A characteristic polynomial for hard-core bosons on a graph of five sites and seven bonds

The bonds ⟨ij⟩ are 1–2, 1–3, 1–4, 2–3, 2–4, 3–4, 4–5. N bosons, at most one to a site, have H = Σ [V nᵢnⱼ − t(bᵢ†bⱼ + bⱼ†bᵢ)]. Enclose the lowest eigenvalue E₀ for
  (a) N = 2; t = 3; V = 2 on 1–4, 2–4, 3–4 and 4 elsewhere
  (b) N = 2; t = 2; V = 4 on 1–4, 2–4, 3–4 and 3 elsewhere
  (c) N = 2; t = 1; V = 1 on 4–5 and 3 elsewhere
  (d) N = 2; t = 2 on 4–5, 3 on 1–2, 1–3, 2–3 and 1 elsewhere; V = 8 on 1–4, 2–4, 3–4 and 4 elsewhere

Bounds are rounded outwards (lower ones down, upper ones up). Percentages come from the rounded numbers as printed.

(a) No off-diagonal element is positive, so by Perron–Frobenius some ground state is nonnegative and has every symmetry. Up to the site permutations (1 2 3) and (1 2), the amplitudes (with their weights) are ψ₁ on 11000 (3), ψ₂ on 10010 (3), ψ₃ on 10001 (3), ψ₄ on 00011 (1). The weight w counts the configurations that share an amplitude. H is symmetric for the squared norm Σ wψ², and ⟨H⟩ = Σ wψ(Hψ)/Σ wψ². On the amplitudes, H acts as
  (Hψ)₁ = −2ψ₁ − 6ψ₂
  (Hψ)₂ = −6ψ₁ − 4ψ₂ − 3ψ₃
  (Hψ)₃ = −3ψ₂ − 6ψ₃ − 3ψ₄
  (Hψ)₄ = −9ψ₃ + 4ψ₄
The sums of the principal minors, size by size, are −2 − 4 − 6 + 4 = −8; −28 + 12 − 8 + 15 − 16 − 51 = −76; 186 − 112 + 102 + 168 = 344; 1500. So q(x) = det(x − H) = x⁴ + 8x³ − 76x² − 344x + 1500.

Expand about a whole number just below the spectrum: q(−11 + u) = u⁴ − 36u³ + 386u² − 1092u + 81. The roots u are real because H is Hermitian, and positive because the signs alternate. With cₖ the coefficient of uᵏ, Σ 1/u = −c₁/c₀ and Σ 1/u² = (c₁² − 2c₀c₂)/c₀², and each sum exceeds the term of the lowest root. Σ 1/u = 364/27 gives E₀ ≥ −10.9259 (Newton's step), and Σ 1/u² = (1092² − 2·81·386)/81² gives E₀ ≥ −11 + 81/√1129932 ≥ −10.9238. The quotient of the sums is a weighted mean of the roots, so E₀ ≤ −11 + 1092·81/1129932 ≤ −10.9217. The trial state ψ = (2, 3, 3, 2) has Hψ = (−22, −33, −33, −19) and ⟨H⟩ = (−132 − 297 − 297 − 38)/(12 + 27 + 27 + 4) = −382/35 ≤ −10.9142.

Hence −10.9238 ≤ E₀ ≤ −10.9217, a gap of 0.019% of the upper bound's depth below the best unsymmetrized configuration (at 0). Numerically (uncertified) E₀ ≈ −10.92379, so the upper bound has over 99% of the slack.

(b) Now
  (Hψ)₁ = −ψ₁ − 4ψ₂
  (Hψ)₂ = −4ψ₁ − 2ψ₃
  (Hψ)₃ = −2ψ₂ − 4ψ₃ − 2ψ₄
  (Hψ)₄ = −6ψ₃ + 3ψ₄
The minors add to −1 − 4 + 3 = −2; −16 + 4 − 3 − 4 − 24 = −43; 68 − 48 + 24 − 12 = 32; 396. So q(x) = x⁴ + 2x³ − 43x² − 32x + 396 = (x² + 3x − 22)(x² − x − 18). The factor x² + 3x − 22 first vanishes at −3/2 − √97/2 ≈ −6.42 and x² − x − 18 first vanishes at 1/2 − √73/2 ≈ −3.77. The lowest root is E₀ = −3/2 − √97/2 ≈ −6.4244.

(c) Now
  (Hψ)₁ = ψ₁ − 2ψ₂
  (Hψ)₂ = −2ψ₁ + ψ₂ − ψ₃
  (Hψ)₃ = −ψ₂ − 2ψ₃ − ψ₄
  (Hψ)₄ = −3ψ₃ + ψ₄
The minors add to 1 + 1 − 2 + 1 = 1; −3 − 2 + 1 − 3 + 1 − 5 = −11; 5 − 3 − 5 − 6 = −9; 14. So q(x) = x⁴ − x³ − 11x² + 9x + 14.

Now q(−4 + u) = u⁴ − 17u³ + 97u² − 207u + 122. The roots u are real because H is Hermitian, and positive because the signs alternate. With cₖ the coefficient of uᵏ, Σ 1/u = −c₁/c₀ and Σ 1/u² = (c₁² − 2c₀c₂)/c₀², and each sum exceeds the term of the lowest root. Σ 1/u = 207/122 gives E₀ ≥ −3.4107, and Σ 1/u² = (207² − 2·122·97)/122² gives E₀ ≥ −4 + 122/√19181 ≥ −3.1192. Their quotient gives E₀ ≤ −4 + 207·122/19181 ≤ −2.6833. The trial state ψ = (2, 4, 12, 9) has Hψ = (−6, −12, −37, −27) and ⟨H⟩ = (−36 − 144 − 1332 − 243)/(12 + 48 + 432 + 81) = −585/191 ≤ −3.0628.

Hence −3.1192 ≤ E₀ ≤ −3.0628, a gap of 1.8% of the trial energy's depth below the best unsymmetrized configuration (at 0). Numerically E₀ ≈ −3.0632, so the lower bound has over 99% of the slack.

(d) Now
  (Hψ)₁ = −2ψ₁ − 2ψ₂
  (Hψ)₂ = −2ψ₁ + 2ψ₂ − 2ψ₃
  (Hψ)₃ = −2ψ₂ − 6ψ₃ − ψ₄
  (Hψ)₄ = −3ψ₃ + 4ψ₄
The minors add to −2 + 2 − 6 + 4 = −2; −8 + 12 − 8 − 16 + 8 − 27 = −39; 56 − 32 + 54 − 70 = 8; 248. So q(x) = x⁴ + 2x³ − 39x² − 8x + 248.

Now q(−7 + u) = u⁴ − 26u³ + 213u² − 540u + 108. Σ 1/u = 5 gives E₀ ≥ −6.8000, and Σ 1/u² = (540² − 2·108·213)/108² gives E₀ ≥ −7 + 108/√245592 ≥ −6.7821. Their quotient gives E₀ ≤ −7 + 540·108/245592 ≤ −6.7625. The trial state ψ = (1, 2, 7, 2) has Hψ = (−6, −12, −48, −13) and ⟨H⟩ = (−18 − 72 − 1008 − 26)/(3 + 12 + 147 + 4) = −562/83 ≤ −6.7710.

Hence −6.7821 ≤ E₀ ≤ −6.7710, a gap of 0.16% of the trial energy's depth below the best unsymmetrized configuration (at 0). Numerically E₀ ≈ −6.7817, so the upper bound has 96% of the slack.